Bounds on the magnetization curve of the spin-1/2 Heisenberg antiferromagnet on the anisotropic honeycomb lattice, J = (1/3, 1)

Spins 1/2 sit on the infinite anisotropic honeycomb lattice. Its 2D cell has two sites (A1, A2), and A2(−1,0) is A2 shifted by (−1,0) cells. Each cell's three bonds form two symmetry classes:
class 1, J₁ = 1/3: A1–A2, A1–A2(−1,0) (making chains)
class 2, J₂ = 1: A1–A2(0,−1) (making dimers)
H = Σ J Sᵢ·Sⱼ − h Σ Sᶻᵢ counts each bond once, with ħ = 1. Bound the ground-state energy per site e at every h ≥ 0, and the field h* at which all spins become polarized.

Decimal bounds and ranges are rounded outwards (lower ends down, upper ends up). Gaps come from the rounded bounds.

Let c₁, c₂ be the mean of ⟨S·S⟩ over each class, and m that of ⟨Sᶻ⟩. Then e = (1/3)c₁ + (1/2)c₂ − hm. A piece with total spin T has Tᶻ ≤ T, so any rising line under its levels, plotted against T, is an operator inequality in Tᶻ. Averaged over the piece's symmetry copies, it holds for these means in any state. S₁, S₂, … are a piece's spins as listed, and a sum of spins shares its letter with its quantum number.

The bond A1–A2 has levels −3/4, 1/4 at T = 0, 1, so c₁ ≥ max[−3/4, 2m − 3/4].
The bond A1–A2(0,−1) likewise gives c₂ ≥ max[−3/4, 2m − 3/4].
(a) On the three-arm star {A1, A2, A2(−1,0), A2(0,−1)}, K = S₂+S₃+S₄ and T = S₁+K give S₁·K = (1/2)T(T+1) − (1/2)K(K+1) − 3/8. Its lowest level for each T is −3/4, −5/4, 3/4 at T = 0, 1, 2, and Tᶻ averages to 4m. So
  2c₁ + c₂ ≥ max[−5/4, 8m − 13/4].

Minimizing e under these, with c₁ ≤ 1/4, c₂ ≤ 1/4 and |m| ≤ 1/2, gives a broken line:
h | optimal c₁, c₂ | optimal m | e ≥
0 to 2/3 | −1/4, −3/4 | 0 | −11/24
2/3 to 5/3 | −5/12, −5/12 | 1/6 | −25/72 − (1/6)h
above 5/3 | 1/4, 1/4 | 1/2 | 5/24 − (1/2)h
As e is concave in h, and its slope is at least −1/2, only the corners need proof, each by a positive combination of the inequalities:
  h = 0: e = (1/3)c₂ + (1/6)(2c₁ + c₂) ≥ −1/4 − 5/24 = −11/24
  h = 2/3: e = (1/3)(c₂ − 2m) + (1/6)(2c₁ + c₂) ≥ −1/4 − 5/24 = −11/24
  h = 5/3: e = (1/3)(c₁ − 2m) + (1/2)(c₂ − 2m) ≥ −1/4 − 3/8 = −5/8

Trial states give upper bounds. In the cone state the spins have azimuth 0° at A1, 180° at A2 in every cell, and one polar angle θ. So e ≤ −(5/24) sin²θ + (5/24) cos²θ − (1/2)h cos θ, which is least at cos θ = (3/5)h, up to 1.
State 1 has each class-2 bond at its lowest level with T = Tᶻ = 0: c₁ = 0, c₂ = −3/4 and m = 0, so e ≤ −3/8.
State 2 has all spins up: c₁ = 1/4, c₂ = 1/4 and m = 1/2, so e ≤ 5/24 − (1/2)h.

The pieces are added one at a time below. Gaps are relative to 0.375, the size of the trial energy at h = 0. The last column is what the inequalities allow once e is at most the trial energy, before that is rounded.
h | e ≥ from bonds | with (a) | e ≤ | gap | m over its saturated value
0 | −0.625 | −0.459 | −0.375 (state 1) | 22% | ≤ 0.25
0.25 | −0.625 | −0.459 | −0.375 (state 1) | 22% | ≤ 0.36
0.5 | −0.625 | −0.459 | −0.375 (state 1) | 22% | ≤ 0.43
0.75 | −0.625 | −0.473 | −0.375 (state 1) | 26% | ≤ 0.55
1 | −0.625 | −0.514 | −0.375 (state 1) | 37% | ≤ 0.75
1.25 | −0.625 | −0.556 | −0.442 (cone) | 30% | ≤ 0.88
1.5 | −0.625 | −0.598 | −0.545 (cone) | 14% | 0.21 to 0.95

Above h = 5/3 the lower bound equals the polarized state's energy, so h* ≤ 5/3 < 1.667. The cone is lower than that state up to h = 5/3. So h* = 5/3 exactly.